Error bounds on the dipole moment μ_z of bromomethane

Bromomethane, H₃CBr, has C–Br in that order along the threefold axis z, and one H in the yz plane. It has C–H = 1.10 Å, C–Br = 1.95 Å and ∠HCBr = 108°. Ĥ is the Coulomb Hamiltonian of 6 electrons (38 more are frozen) in 8 orbitals: 10a₁² 6e⁴ of Hartree–Fock (RHF) in cc-pVDZ, and the span of their 5 most occupied MP2 natural virtuals. Its rounded integrals define a finite-basis problem, not the continuum one. Energies are in mEh, with totals counted from E(RHF) = −2612.000 Eh. The Fock levels are 10a₁ −501 (60% on Br), 6e −398 (94% on Br), 11a₁ 286 (55% on C), 7e 705 and 8e 787. Percentages are uncertified weights of orbitals on sets of like atoms and, below, of vectors in excitations i → a of the RHF determinant (only the largest are listed).

ψ is the lowest of 606 ¹A′ states (in Cs), and A is the dipole moment μ_z, Σqz over all charges q, about the centre of nuclear charge (in D). Operators are projected on these states. Enclose ⟨A⟩ in ψ from the means E, a and standard deviations σ, Δ of Ĥ, A in trial states φ: Ritz vectors in the Hartree–Fock determinant's Krylov spaces. A sharp floor under the second level may be used. Bounds are rounded outwards. Widths are taken from the printed bounds; other table entries, intermediate steps and diagnostics use unrounded values.

As an exception, ratios quoted in the text come from the printed numbers. Bounds on sin θ and the margin after ± are rounded up, and the worst-case cos θ down.

The one-electron matrix of A has the rounded eigenvalues −3.69 (×2), −3.23, −2.02 (×2), 1.24 (×2), 4.88, and the frozen electrons add 0.68. Filling the unrounded ones from either end with 3 pairs gives A₋ = −20.6 ≤ A ≤ A₊ = 15.5. Shell by shell, RHF gives 0.685 (frozen electrons) + 2×1.318 (10a₁) − 4×1.362 (6e) ≈ −2.13. The determinant's Δ² = 2×4.03² (10a₁ → 11a₁) + 4×2.46² (6e → 7e) + … ≈ 7.53², and its σ² = 363² is 31% 6e² → 8e², 19% 10a₁ 6e → 11a₁ 7e and 18% 10a₁ 6e → 7e 8e. The second ¹A′ level (96% 6e → 11a₁), rounded down, is β = 310. A verified Cholesky factorization of Ĥ − β plus a rank-one term proves that only ψ lies below it (this step needs the whole matrix, and is not timed below).

Write ψ = φ cos θ + χ sin θ, with χ ⊥ φ. Any admixture of levels above β adds to the spread of φ's energy, so (Temple, Eckart) tan θ ≤ σ/(β − E), which for Krylov 2 is 95.76/(310 + 67.3): at worst, sin θ = 0.2461 and cos θ = 0.9692. If B ⪰ 0 has mean b in φ, Cauchy–Schwarz gives ⟨B⟩ ≥ ⟨ψ|B|φ⟩²/b ≥ (b cos θ − Δ sin θ)²/b for a positive bracket (Weinhold). Here a = −2.17 and Δ = 6.503. For B = A + 20.6 the bracket is 18.43×0.9692 − 6.503×0.2461 = 16.26, so ⟨A⟩ ≥ −20.6 + 16.26²/18.43 ≈ −6.3. For B = 15.5 − A the bracket is 17.67×0.9692 − 6.503×0.2461 = 15.53, so ⟨A⟩ ≤ 15.5 − 15.53²/17.67 ≈ 1.9. Without Δ, the bound a ± (A₊ − A₋) sin θ = −2.17 ± 8.89 is 2.2 times as wide.

The same steps for each trial state, with the milliseconds taken to find it, give:
φ | dimension | ms | E | σ | a | Δ | sin θ ≤ | lower | upper
RHF | 1 | <0.1 | 0.0 | 363 | −2.13 | 7.53 | 0.761 | −18.5 | 13.7
Krylov 2 | 2 | 0.7 | −67.3 | 95.8 | −2.17 | 6.50 | 0.247 | −6.3 | 1.9
Krylov 4 | 4 | 1 | −71.6 | 21.5 | −2.22 | 6.26 | 0.0563 | −3.0 | −1.4
Krylov 6 | 6 | 2 | −71.8 | 5.28 | −2.24 | 6.27 | 0.0139 | −2.42 | −2.06
Krylov 8 | 8 | 2 | −71.8 | 1.82 | −2.26 | 6.28 | 0.00476 | −2.32 | −2.19
Krylov 12 | 12 | 3 | −71.8 | 0.0625 | −2.2648 | 6.28 | 0.000164 | −2.2669 | −2.2627

The RHF value, −2.12503, is first excluded by Krylov 8, and Krylov 12 proves that correlation in this space lowers ⟨A⟩ by 0.1376 to 0.1419 D. ⟨A⟩ is negative, as Krylov 4 is the first to prove. The width at Krylov 12 is 3.0% of 0.140, the distance from RHF's −2.125 to the uncertified true −2.265.

Diagonalization (uncertified) gives E₀ = −71.79 and ⟨A⟩ = −2.26497, and locates the slack. For some of the trial states, the table compares the bound on sin θ that an exact E₀ would allow with the true value, and then shows what the error χ is made of and how much it changes ⟨A⟩:
φ | E − E₀ | Eckart's √((E − E₀)/(β − E₀)) | true sin θ | χ | unsigned cosine of χ and (A − a)φ | linear term, sin 2θ ⟨χ, Aφ⟩ | ⟨A⟩ − a
Krylov 2 | 4.5 | 0.11 | 0.057 | 71% doubles | 0.14 | −0.10 | −0.096
Krylov 4 | 0.20 | 0.024 | 0.013 | 44% singles | 0.30 | −0.048 | −0.047
Krylov 6 | 0.016 | 0.0066 | 0.0044 | 85% singles | 0.45 | −0.025 | −0.025
Krylov 8 | 0.0021 | 0.0024 | 0.0015 | 72% singles | 0.48 | −0.0093 | −0.0093

At Krylov 4, the bound on sin θ is 4.3 times the truth: it allows for an error only 382 above E₀, while the root-mean-square excitation is 1690.

With Krylov 12's sin θ ≤ 0.000164, other observables are bounded too:
observable | range | RHF | a | Δ | lower | upper
number of promoted electrons, the total occupation of the orbitals that RHF leaves empty | [0, 6] | 0 | 0.08189 | 0.402 | 0.08175 | 0.08202
occupation of 11a₁, the number of electrons in that orbital | [0, 2] | 0 | 0.03131 | 0.227 | 0.03123 | 0.03139

Varying C–Br, with new orbitals, Krylov 12 gives:
C–Br | β − E | σ | sin θ ≤ | range | a | Δ | lower | upper
1.70 Å | 471 | 0.0429 | 9.10×10⁻⁵ | [−21.4, 13.7] | −1.7973 | 6.04 | −1.7984 | −1.7961
1.95 Å | 382 | 0.0625 | 0.000164 | [−20.6, 15.5] | −2.2648 | 6.28 | −2.2669 | −2.2627
2.30 Å | 244 | 0.192 | 0.000787 | [−20.1, 17.9] | −3.161 | 6.59 | −3.172 | −3.150
2.60 Å | 154 | 0.637 | 0.00414 | [−20.7, 19.2] | −3.83 | 6.72 | −3.89 | −3.76
3.10 Å | 66 | 1.90 | 0.0287 | [−22.8, 21] | −4.10 | 6.76 | −4.51 | −3.69

So ⟨A⟩ falls at each step up to 2.60 Å.